The 4fσ level of PH¹⁵⁺ at R = 0.5 bohr

An electron in ℝ³ has H = −½Δ − 15/r_A − 1/r_B in atomic units, with A and B fixed 0.5 apart. In ξ = (r_A+r_B)/0.5 and η = (r_B−r_A)/0.5, 4fσ has axial angular momentum m = 0, no node in ξ and 3 nodes in η. We enclose the 4fσ eigenvalue E.

Bounds are rounded outwards (lower ones down, upper ones up). Gaps and percentages come from the printed numbers, unless stated otherwise.

At R = 0 the level is the 4f state of charge 16, at −8. 1sσ, 2pσ, 3dσ and 4fσ never cross, so at large R they end at −225/2 (n = 1 on A), −225/8 (n = 2 on A), −25/2 (n = 3 on A) and −225/32 (n = 4 on A), 4fσ with parabolic numbers n₁ = 0, n₂ = 3. The united-atom series −8 − (8/21)R² estimates −8.095, without proof.

With E = −8p², 2r_Ar_B(H−E) splits into
X = −∂(ξ²−1)∂ + p²(ξ²−1) − 8ξ on ξ > 1 and Y = −∂(1−η²)∂ + p²(1−η²) − 7η on |η| < 1.
Let α be X's lowest eigenvalue, and β Y's fourth. Both grow with p, and they cancel at the p of 4fσ. So any p and λ with α ≥ λ ≥ −β prove E ≥ −8p², and the reverse inequalities prove the reverse.

For a lower bound take p = 1.015 and λ = −13, and put ν = 8/2p = 800/203 and x = 2.03(ξ−1). Expand in Laguerre functions, f = e^(−x/2) Σ cₖLₖ(x). X is the diagonal 4.06(k+1/2) − ν(ν−1) − 8, plus D†D with D = x d/dx + x/2 − 597/203. D†D is a sum of squares that link neighbouring k. Dropping the squares that reach k ≥ 3 can only lower X + 13. It leaves a diagonal tail ≥ 7.62 and this form, exact in the proof and rounded here:
−4.560c₀² − 0.4997c₁² + 3.560c₂² + (2.941c₀ + c₁)² + (1.941c₁ + 2c₂)².
Gaussian elimination, here and below on the exact form, gives the pivots 4.09 (c₀), 2.15 (c₁), 0.559 (c₂). Each negative one counts an eigenvalue under λ, and with no negative pivot, α ≥ −13.

On series Σ (2l+1)uₗPₗ(η) of Legendre polynomials, Y − 13 has the form Σ [(2l+1)(l²+l−20)uₗ² + 7(l+1)(uₗ−uₗ₊₁)² + 1.030225(l+1)(l+2)(uₗ−uₗ₊₂)²/(2l+3)]. Dropping the squares that reach l ≥ 7 leaves a tail ≥ 36 and this symmetric 7×7 band matrix:
l | diagonal | to l+1 | to l+2 | pivot
0 | −12.31 | −7 | −0.6868 | −12.3
1 | −31.76 | −14 | −1.236 | −27.8
2 | −32.55 | −21 | −1.766 | −25.8
3 | −3.474 | −28 | −2.289 | 12.7
4 | 67.58 | −35 | −2.810 | 11.8
5 | 189.3 | −42 | – | 55.2
6 | 330.8 | – | – | 282
With 3 negative pivots, β ≥ 13 and E ≥ −8(1.015)² ≥ −8.25.

For an upper bound keep every square, but set the coefficients with k ≥ 3 or l ≥ 7 to zero, which can only raise α and β. At p = 1, λ = −13.1 and ν = 4, X + 13.1 gives
−4.9c₀² − 0.9c₁² + 3.1c₂² + (3c₀ + c₁)² + (2c₁ + 2c₂)² + c₂²,
which is about −1.1 at (c₀, c₁, c₂) = (−3, 4, −2), so α < −13.1. Y − 13.1 gives Σ [(2l+1)(l²+l−20.1)uₗ² + 7(l+1)(uₗ−uₗ₊₁)² + (l+1)(l+2)(uₗ−uₗ₊₂)²/(2l+3)]:
l | diagonal | to l+1 | to l+2 | pivot
0 | −12.43 | −7 | −0.6667 | −12.4
1 | −32.1 | −14 | −1.2 | −28.2
2 | −33.12 | −21 | −1.714 | −26.5
3 | −4.278 | −28 | −2.222 | 11.5
4 | 66.54 | −35 | −2.727 | 4.83
5 | 191.4 | −42 | – | −143
6 | 382.2 | – | – | 410
With 4 negative pivots, β < 13.1 and E < −8.00.

Keeping N Laguerre and L Legendre terms, and tuning p, gives these bounds on E. The spreads are the distances between the two bounds on α, and on β, at the true p.
N | L | α spread | β spread | lower | upper | gap/(−E) | time
0 | 0 | – | – | −39.5 | none | – | 6 ms
2 | 5 | 3 | 0.9 | −9.43 | −7.00 | 30% | 8 ms
3 | 7 | 0.1 | 0.003 | −8.155 | −8.065 | 1.1% | 8 ms
4 | 7 | 4×10⁻⁶ | 0.003 | −8.1151 | −8.1128 | 0.028% | 7 ms
4 | 9 | 4×10⁻⁶ | 9×10⁻⁷ | −8.1129366 | −8.1129336 | 3.7×10⁻⁵% | 7 ms
5 | 11 | 8×10⁻⁸ | 5×10⁻¹¹ | −8.112935012 | −8.112934961 | 6.3×10⁻⁷% | 9 ms
The first row, with no squares, solves 2p + 4/p − 16/p² = 3. With long cuts but one whole group of squares omitted, the bound is −22.3 without 7(1−η) (175% too low), −11.7 without D†D (44% too low) and −8.44 without p²(1−η²) (4.0% too low). The estimate −8.095 was 0.22% too high.

Uncertified, the eigenfunctions of X and Y for 4fσ have ⟨ξ⟩ = 3.392, ⟨ξ²⟩ = 13.14, ⟨η⟩ = −0.166 and ⟨η²⟩ = 0.534. So ⟨1/r_A⟩ = 4(3.392 − 0.166)/(13.14 − 0.534) = 1.02, ⟨1/r_B⟩ = 4(3.392 + 0.166)/(13.14 − 0.534) = 1.13. Their unrounded values give ⟨−½Δ⟩ = 8.38 and, by the virial theorem, dE/dR = −0.53.

Stretching PH¹⁵⁺ in 4fσ, cuts that reach a gap of 0.01% before rounding give:
R | p | N | L | E
0.25 | 0.50 | 4 | 7 | [−8.0248, −8.0247]
0.5 | 1.0 | 4 | 8 | [−8.1130, −8.1129]
0.8 | 1.6 | 4 | 9 | [−8.3567, −8.3565]
1.2 | 2.5 | 4 | 10 | [−8.7028, −8.7025]
2 | 4.0 | 3 | 12 | [−8.1947, −8.1940]
4 | 7.7 | 3 | 16 | [−7.3875, −7.3871]
At R = 1.2 the level is below both its limits, so neither −8 nor −225/32 bounds it from below.